Bounds on the magnetization curve of the spin-1 Heisenberg antiferromagnet on a modulated body-centred cubic lattice, J = (1, 1/2, 1, 3/4)

Spins 1 sit on an infinite body-centred cubic lattice with a periodic pattern of couplings. Its 3D cell has two sites (A1, A2), and A2(0,0,−1) is A2 shifted by (0,0,−1) cells. Each cell's eight bonds form four classes of equivalent bonds:
class 1, J₁ = 1: A1–A2, A1–A2(0,0,−1) (making chains)
class 2, J₂ = 1/2: A1–A1(1,0,0), A2–A2(0,1,0) (making chains)
class 3, J₃ = 1: A1–A2(−1,−1,0), A1–A2(−1,−1,−1) (making chains)
class 4, J₄ = 3/4: A1–A1(0,1,0), A2–A2(1,0,0) (making chains)
At these couplings classes 1 and 3 are also equivalent to each other, but only symmetries that keep each class are used.
H = Σ J Sᵢ·Sⱼ − h Σ Sᶻᵢ counts each bond once, with ħ = 1. Bound the ground-state energy per site e at every h ≥ 0, and the field h* at which all spins become polarized.

Decimal bounds and ranges are rounded outwards (lower ends down, upper ends up). Gaps come from the rounded bounds.

Let c₁, c₂, c₃, c₄ be the mean of ⟨S·S⟩ over each class, and m that of ⟨Sᶻ⟩. Then e = c₁ + (1/2)c₂ + c₃ + (3/4)c₄ − hm. A piece with total spin T has Tᶻ ≤ T, so any rising line under its levels, plotted against T, is an operator inequality in Tᶻ. Averaged over the piece's symmetry copies, it holds for these means in any state. S₁, S₂, … are a piece's spins as listed, and a sum of spins shares its letter with its quantum number.

The bond A1–A2 has levels −2, −1, 1 at T = 0, 1, 2, so c₁ ≥ max[−2, 2m − 2, 4m − 3].
The bond A1–A1(1,0,0) likewise gives c₂ ≥ max[−2, 2m − 2, 4m − 3].
The bond A1–A2(−1,−1,0) likewise gives c₃ ≥ max[−2, 2m − 2, 4m − 3].
The bond A1–A1(0,1,0) likewise gives c₄ ≥ max[−2, 2m − 2, 4m − 3].
(a) On the eight-arm star {A1, A2, A1(1,0,0), A1(−1,0,0), A1(0,1,0), A1(0,−1,0), A2(0,0,−1), A2(−1,−1,0), A2(−1,−1,−1)}, K = S₂+…+S₉ and T = S₁+K give S₁·K = (1/2)T(T+1) − (1/2)K(K+1) − 1. Its lowest level for each T is −2, −3, −4, −5, −6, −7, −8, −9, −1, 8 at T = 0, 1, 2, 3, 4, 5, 6, 7, 8, 9, and Tᶻ averages to 9m. So
  2c₁ + 2c₂ + 2c₃ + 2c₄ ≥ max[−9, 72m − 65, 81m − 73].
(b) On the square {A1, A1(0,0,1), A2, A2(−1,−1,0)} (opposite corners first), K = S₁+S₂, L = S₃+S₄ and T = K+L give K·L = (1/2)T(T+1) − (1/2)L(L+1) − (1/2)K(K+1). Its lowest level for each T is −6, −5, −3, 0, 4 at T = 0, 1, 2, 3, 4, and Tᶻ averages to 4m. So
  2c₁ + 2c₃ ≥ max[−6, 4m − 6, 8m − 7, 12m − 9, 16m − 12].
(c) The square {A1, A2(−1,0,0), A2, A1(0,1,0)} (opposite corners first) has the levels of (b), and Tᶻ averages to 4m. So
  c₁ + c₃ + 2c₄ ≥ max[−6, 4m − 6, 8m − 7, 12m − 9, 16m − 12].
(d) The square {A1, A2(−1,0,0), A1(−1,0,0), A2(−1,−1,0)} (opposite corners first) has the levels of (b), and Tᶻ averages to 4m. So
  c₁ + 2c₂ + c₃ ≥ max[−6, 4m − 6, 8m − 7, 12m − 9, 16m − 12].

Minimizing e under these, with c₁ ≤ 1, c₂ ≤ 1, c₃ ≤ 1, c₄ ≤ 1 and |m| ≤ 1, gives a broken line:
h | optimal c₁, c₂, c₃, c₄ | optimal m | e ≥
0 to 5/4 | −1, 0, −2, −3/2 | 0 | −33/8
5/4 to 5/2 | −1, −3/4, −3/2, −5/4 | 1/4 | −61/16 − (1/4)h
5/2 to 13/2 | −7/8, −9/8, −11/8, −9/8 | 5/16 | −117/32 − (5/16)h
13/2 to 39/4 | −1/2, −3/4, −1, −3/4 | 1/2 | −39/16 − (1/2)h
39/4 to 13 | 0, 0, 0, 0 | 3/4 | −(3/4)h
above 13 | 1, 1, 1, 1 | 1 | 13/4 − h
As e is concave in h, and its slope is at least −1, only the corners need proof, each by a positive combination of the inequalities. For example:
  h = 0: e = (1/2)(c₁ + c₂ + c₃ + c₄) + (3/8)(c₁ + c₃) + (1/8)(c₁ + c₃ + 2c₄) ≥ −9/4 − 9/8 − 3/4 = −33/8
  h = 13/2: e = (3/8)(c₁ + c₃ − 4m) + (3/8)(c₁ + c₃ + 2c₄ − 8m) + (1/4)(c₁ + 2c₂ + c₃ − 8m) ≥ −21/16 − 21/8 − 7/4 = −91/16
  h = 13: e = (c₁ − 4m) + (1/2)(c₂ − 4m) + (c₃ − 4m) + (3/4)(c₄ − 4m) ≥ −3 − 3/2 − 3 − 9/4 = −39/4

Trial states give upper bounds. In the cone state the spins have azimuth 0° at A1, 180° at A2, advancing by 180°, 180° and 0° per cell along the axes, and one polar angle θ. So e ≤ −(13/4) sin²θ + (13/4) cos²θ − h cos θ, which is least at cos θ = (1/13)h, up to 1.
State 1 has all spins up: c₁ = 1, c₂ = 1, c₃ = 1, c₄ = 1 and m = 1, so e ≤ 13/4 − h.

The pieces are added one at a time below. Gaps are relative to 3.250, the size of the trial energy at h = 0. The last column is what the inequalities allow once e is at most the trial energy, before that is rounded.
h | e ≥ from bonds | with (a) | with (b) | with (c) | with (d) | e ≤ | gap | m over its saturated value
0 | −6.500 | −4.625 | −4.250 | −4.125 | −4.125 | −3.250 (cone) | 27% | ≤ 0.38
2 | −6.500 | −4.709 | −4.375 | −4.313 | −4.313 | −3.403 (cone) | 28% | ≤ 0.51
4 | −6.500 | −5.407 | −5.063 | −4.954 | −4.907 | −3.865 (cone) | 32% | ≤ 0.60
6 | −6.500 | −6.282 | −5.813 | −5.641 | −5.532 | −4.634 (cone) | 28% | 0.10 to 0.72
8 | −7.250 | −7.250 | −6.750 | −6.563 | −6.438 | −5.711 (cone) | 22% | 0.23 to 0.81
10 | −8.250 | −8.250 | −7.750 | −7.563 | −7.500 | −7.096 (cone) | 12% | 0.40 to 0.89
12 | −9.250 | −9.250 | −9.000 | −9.000 | −9.000 | −8.788 (cone) | 6.5% | 0.65 to 0.97

Above h = 13 the lower bound equals the polarized state's energy, so h* ≤ 13. The cone is lower than that state up to h = 13. So h* = 13 exactly.